XY octahedron of six spins with a mode that reaches three spins

With Pauli matrices X, Y, Z, and no cut-off on the quanta, whose energy is the unit,
H = h + a†a + gV(a + a†), g = 0.8,
h = X₁X₂ + Y₁Y₂ + X₁X₃ + Y₁Y₃ + X₁X₄ + Y₁Y₄ + X₁X₅ + Y₁Y₅ + X₂X₃ + Y₂Y₃ + X₂X₄ + Y₂Y₄ + X₂X₆ + Y₂Y₆ + X₃X₅ + Y₃Y₅ + X₃X₆ + Y₃Y₆ + X₄X₅ + Y₄Y₅ + X₄X₆ + Y₄Y₆ + X₅X₆ + Y₅Y₆,
V = Z₁ + Z₃ + Z₆.
Enclose the lowest energy E.

Bounds, which may include a small safety margin, are rounded outwards (lower ones down, upper ones up). Gaps come from the printed numbers.

h has the lowest level −8.000. With |A|² = A†A, dropping |a + gV|² leaves h − 0.64V² ≥ −10.411, where
V² = 3 + 2(Z₁Z₃ + Z₁Z₆ + Z₃Z₆).
The bound ignores the commutators
C = [h, V] = 2i(X₁Y₂ − Y₁X₂ + X₁Y₄ − Y₁X₄ + X₁Y₅ − Y₁X₅ − X₂Y₃ + Y₂X₃ − X₂Y₆ + Y₂X₆ + X₃Y₅ − Y₃X₅ − X₄Y₆ + Y₄X₆ − X₅Y₆ + Y₅X₆),
D = [V, C] = −4(X₁X₂ + Y₁Y₂ + X₁X₄ + Y₁Y₄ + X₁X₅ + Y₁Y₅ + X₂X₃ + Y₂Y₃ + X₂X₆ + Y₂Y₆ + X₃X₅ + Y₃Y₅ + X₄X₆ + Y₄Y₆ + X₅X₆ + Y₅Y₆),
C†C = 64 − 8(Z₁Z₂ + Z₁Z₄ + Z₁Z₅ + Z₂Z₃ + Z₂Z₆ + Z₃Z₅ + Z₄Z₆ + Z₅Z₆) + 16(X₁X₃ + Y₁Y₃ + X₂X₄ + Y₂Y₄ + X₃X₆ + Y₃Y₆ + X₄X₅ + Y₄Y₅) + 24(X₁X₆ + Y₁Y₆ + X₂X₅ + Y₂Y₅) − 8(X₁X₂Y₃Y₄ − X₁Y₂X₃Y₄ − Y₁X₂Y₃X₄ + Y₁Y₂X₃X₄ + X₁X₂Y₃Y₅ + X₁Y₂Y₃X₅ + Y₁X₂X₃Y₅ + Y₁Y₂X₃X₅ + X₁X₂Y₄Y₆ + X₁Y₂X₄Y₆ + Y₁X₂Y₄X₆ + Y₁Y₂X₄X₆ + X₁X₂Y₅Y₆ + X₁Y₂X₅Y₆ + Y₁X₂Y₅X₆ + Y₁Y₂X₅X₆ − X₁X₃Y₄Y₅ + X₁Y₃Y₄X₅ + Y₁X₃X₄Y₅ − Y₁Y₃X₄X₅ + X₁X₄Y₅Y₆ + X₁Y₄X₅Y₆ + Y₁X₄Y₅X₆ + Y₁Y₄X₅X₆ − X₂Y₃X₄Y₆ + X₂Y₃Y₄X₆ + Y₂X₃X₄Y₆ − Y₂X₃Y₄X₆ + X₂X₃Y₅Y₆ + X₂Y₃Y₅X₆ + Y₂X₃X₅Y₆ + Y₂Y₃X₅X₆ + X₃X₄Y₅Y₆ − X₃Y₄Y₅X₆ − Y₃X₄X₅Y₆ + Y₃Y₄X₅X₆) + 16(X₁Y₂X₃Y₅ + Y₁X₂Y₃X₅ + X₁Y₂Y₄X₆ + Y₁X₂X₄Y₆ + X₁Y₂Y₅X₆ + Y₁X₂X₅Y₆ + X₁Y₄Y₅X₆ + Y₁X₄X₅Y₆ + X₂Y₃X₅Y₆ + Y₂X₃Y₅X₆).

Eigenstates have ⟨[H, Va]⟩ = ⟨(C − V)a − gV²⟩ = 0. Adding cg times this and its adjoint turns the square into |a + g(1 − c)V − gcC|², and leaves h − g²[(1 + c²)V² − c(1 − c)D + c²C†C]. Its lowest level, a lower bound on E for any c, is at least −10.241 at c = 0.02, −10.190 at 0.03, −10.125 at 0.05, −10.181 at 0.1 and −10.566 at 0.15 (near the best of eleven values tried, 20 ms in all). For c = 0.05 the operator is
h − 0.6416V² + 0.0304D − 0.0016C†C.

The adiabatic bound works with the coordinate q = (a + a†)/2 instead. The zero-point energy of an oscillator of frequency κ gives a†a ≥ (1 − κ²)q² − (1 − κ)/2, and what is left can be minimized at each q. The lowest level of h + 1.6qV is concave in q, so it lies above its chords, and its slope is at most 4.8 in size. At q = 0, ±0.4, …, ±2.8 it is at least −8.001, −8.221, −8.971, −10.576, −12.258, −13.989, −15.755, −17.548. With κ = 0.05 the worst piece is −5.159 − 4.415q + 0.9975q² − 0.475, at q ≈ 2.213, so E ≥ −10.520. A finer and wider grid gives −10.516 at κ = 0.05, and a coherent state at q = 2.2 gives E ≤ −10.027.

Ritz gives −8.282 with 1 quantum, −8.408 with 2, −9.177 with 4, −9.908 with 8 and −10.05067 with 16. From below, E ≥ x if every 64×64 pivot Fₙ = h + n − x − (n + 1)g²VFₙ₊₁⁻¹V is positive, where a completed square shows Fₙ ≥ n/2 for large n. With that and Ritz at 37 quanta, E is in [−10.0508553, −10.0508552] (0.1 s). Relative to the shift from h's level (≈ 2.05) the gaps are 18% (square), 3.6% (commutator) and 23% (adiabatic).

uncertified means | h | V² | D | C†C
lowest level at c = 0 | −7.01 | 5.31 | 29.65 | 55.93
at c = 0.05 | −5.35 | 7.83 | 11.71 | 65.95
Ritz state, with ⟨a†a⟩ ≈ 4.8 | −5.17 | 8.02 | 10.82 | 67.93

As g varies, with the lower bounds on the left:
g | square | commutator (c) | adiabatic (κ) | E | coherent state
0.2 | −8.097 | −8.036 (0.15) | −8.031 (0.94) | [−8.018, −8.017] | −7.999
0.4 | −8.421 | −8.147 (0.15) | −8.151 (0.7) | [−8.078, −8.077] | −7.999
0.6 | −9.108 | −8.373 (0.15) | −8.494 (0.1) | [−8.215, −8.214] | −8.017
0.8 | −10.411 | −10.125 (0.05) | −10.516 (0.05) | [−10.051, −10.050] | −10.027
1.2 | −16.877 | −16.649 (0.05) | −17.093 (0) | [−16.602, −16.601] | −16.591
1.6 | −26.564 | −26.390 (0.03) | −26.860 (0) | [−26.364, −26.363] | −26.359